Ground state of a quantum graph with one independent loop and six Dirichlet ends

The wires are AB, AC, BD, BF, DE, DG, EF, EH, GJ, HI, JK, JL, KN, LM, AO, FO, GO, HO, KO, LO of length 1. On each, the Hamiltonian is −d²/dx². At an end marked O, ψ = 0. At the vertices A to N, ψ is continuous and its outgoing slopes add up to zero. Bound the lowest level λ₁.

Bounds are rounded outwards (lower ones down, upper ones up), and the tabulated energies are rounded up. Gaps come from the printed bounds.

The total length is 20, and cutting AC, HI, KN or LM would isolate a part from O, so rearrangement onto an interval with one free end gives λ₁ ≥ π²/1600 ≥ 0.00616.

The torsion function w solves −w″ = 1. Its vertex values, named after the vertices, obey Σ(own − neighbour's)/ℓ = Σℓ/2, summed over a vertex's wires, of lengths ℓ:

6A − 2B − 2C = 3
−2A + 6B − 2D − 2F = 3
−2A + 2C = 1
−2B + 6D − 2E − 2G = 3
−2D + 6E − 2F − 2H = 3
−2B − 2E + 6F = 3
−2D + 6G − 2J = 3
−2E + 6H − 2I = 3
−2H + 2I = 1
−2G + 6J − 2K − 2L = 3
−2J + 6K − 2N = 3
−2J + 6L − 2M = 3
−2L + 2M = 1
−2K + 2N = 1

So (A, B, C, D, E, F, G, H, I, J, K, L, M, N) = (484, 636, 567, 668, 636, 507, 483, 484, 567, 532, 432, 432, 515, 515)/166.

wire | ℓ | w, with x from the first end | maximum | ∫w | ∫w²
AB | 1 | 242/83 + 235x/166 − x²/2 | 3.831 at B | 3.457 | 12.02
AC | 1 | 242/83 + x − x²/2 | 3.416 at C | 3.249 | 10.58
BD | 1 | 318/83 + 115x/166 − x²/2 | 4.071 at x = 115/166 | 4.011 | 16.09
BF | 1 | 318/83 − 23x/83 − x²/2 | 3.831 at B | 3.526 | 12.49
DE | 1 | 334/83 + 51x/166 − x²/2 | 4.071 at x = 51/166 | 4.011 | 16.09
DG | 1 | 334/83 − 51x/83 − x²/2 | 4.024 at D | 3.550 | 12.71
EF | 1 | 318/83 − 23x/83 − x²/2 | 3.831 at E | 3.526 | 12.49
EH | 1 | 318/83 − 69x/166 − x²/2 | 3.831 at E | 3.457 | 12.02
GJ | 1 | 483/166 + 66x/83 − x²/2 | 3.226 at x = 66/83 | 3.141 | 9.87
HI | 1 | 242/83 + x − x²/2 | 3.416 at I | 3.249 | 10.58
JK | 1 | 266/83 − 17x/166 − x²/2 | 3.205 at J | 2.987 | 8.95
JL | 1 | 266/83 − 17x/166 − x²/2 | 3.205 at J | 2.987 | 8.95
KN | 1 | 216/83 + x − x²/2 | 3.102 at N | 2.936 | 8.64
LM | 1 | 216/83 + x − x²/2 | 3.102 at M | 2.936 | 8.64
AO | 1 | 242/83 − 401x/166 − x²/2 | 2.916 at A | 1.541 | 3.09
FO | 1 | 507/166 − 212x/83 − x²/2 | 3.054 at F | 1.610 | 3.37
GO | 1 | 483/166 − 200x/83 − x²/2 | 2.910 at G | 1.538 | 3.07
HO | 1 | 242/83 − 401x/166 − x²/2 | 2.916 at H | 1.541 | 3.09
KO | 1 | 216/83 − 349x/166 − x²/2 | 2.602 at K | 1.385 | 2.48
LO | 1 | 216/83 − 349x/166 − x²/2 | 2.602 at L | 1.385 | 2.48

For a positive function, the least value of −w″/w is a lower bound (Barta), so λ₁ ≥ 1/max w ≥ 0.2456. As a trial state, w gives λ₁ ≤ ∫w/∫w² ≈ 56.02/177.7, at most 0.3153.

Grounding one more vertex (ψ = 0 there) gives a lowest level of at most λ₂. The new torsion function peaks at 3.363 for A, 2.896 for B, 3.734 for C, 27/10 for D, 2.896 for E, 89/30 for F, 3 for G, 3.363 for H, 3.734 for I, 3.536 for J, 3.852 for K, 3.852 for L, 3.966 for M and 3.966 for N. With D grounded it has A = 20/11, B = 18/11, C = 51/22, E = 18/11, F = 35/22, G = 13/10, H = 20/11, I = 51/22, J = 12/5, K = 11/5, L = 11/5, M = 27/10, N = 27/10 and peaks at M and at N, so Barta gives λ₂ ≥ 0.370.

With more digits, the energy of w is 56.0221/177.704 ≈ 0.315255, and its variance is 20/177.704 − 0.315255² ≈ 0.01316. Temple's bound is 0.315255 − 0.01316/(0.37 − 0.315255), so λ₁ ≥ 0.0748, no better than Barta's 0.2456. Each further step solves −v″ = w and replaces w by v. The table gives its energy and variance, and Temple's bound both with λ₂ ≥ 0.37 and with λ₂ ≥ 0.474, which an exact count of levels proves.

step | upper | variance | lower, with 0.37 | with 0.474 | smaller gap/upper | time so far
1 | 0.31526 | 0.01316 | 0.0748 | 0.2323 | 26% | <1 ms
2 | 0.31101 | 0.000361 | 0.3048 | 0.3087 | 0.74% | 4 ms
3 | 0.30990 | 0.00013223 | 0.30769 | 0.30909 | 0.26% | 6 ms
4 | 0.309448 | 5.5×10⁻⁵ | 0.30853 | 0.30911 | 0.11% | 9 ms

With the bound on λ₂ at 1.53 times the last energy, this converges slowly. On a wire of length ℓ, a solution of energy k² is fixed by its end values, which allows an exact count. The number of levels below k² is Σ⌊kℓ/π⌋ plus the number of negative Gaussian pivots of the vertex matrix with diagonal Σ cot kℓ and off-diagonals −1/sin kℓ.

Here every kℓ is below π, so only the pivots count.

k | pivots, A to N | count
0.5559 | 4.83, 4.09, 0.731, 3.79, 3.88, 2.00, 3.03, 2.79, 0.324, 2.77, 3.53, 3.06, 0.435, 0.0063 | 0
0.556 | 4.83, 4.08, 0.730, 3.79, 3.88, 1.99, 3.03, 2.79, 0.323, 2.76, 3.53, 3.05, 0.433, −0.0014 | 1

The count alone gives 0.30902 ≤ λ₁ ≤ 0.30914. The iteration's best lower bound is sharper, so in all 0.30911 ≤ λ₁ ≤ 0.30914.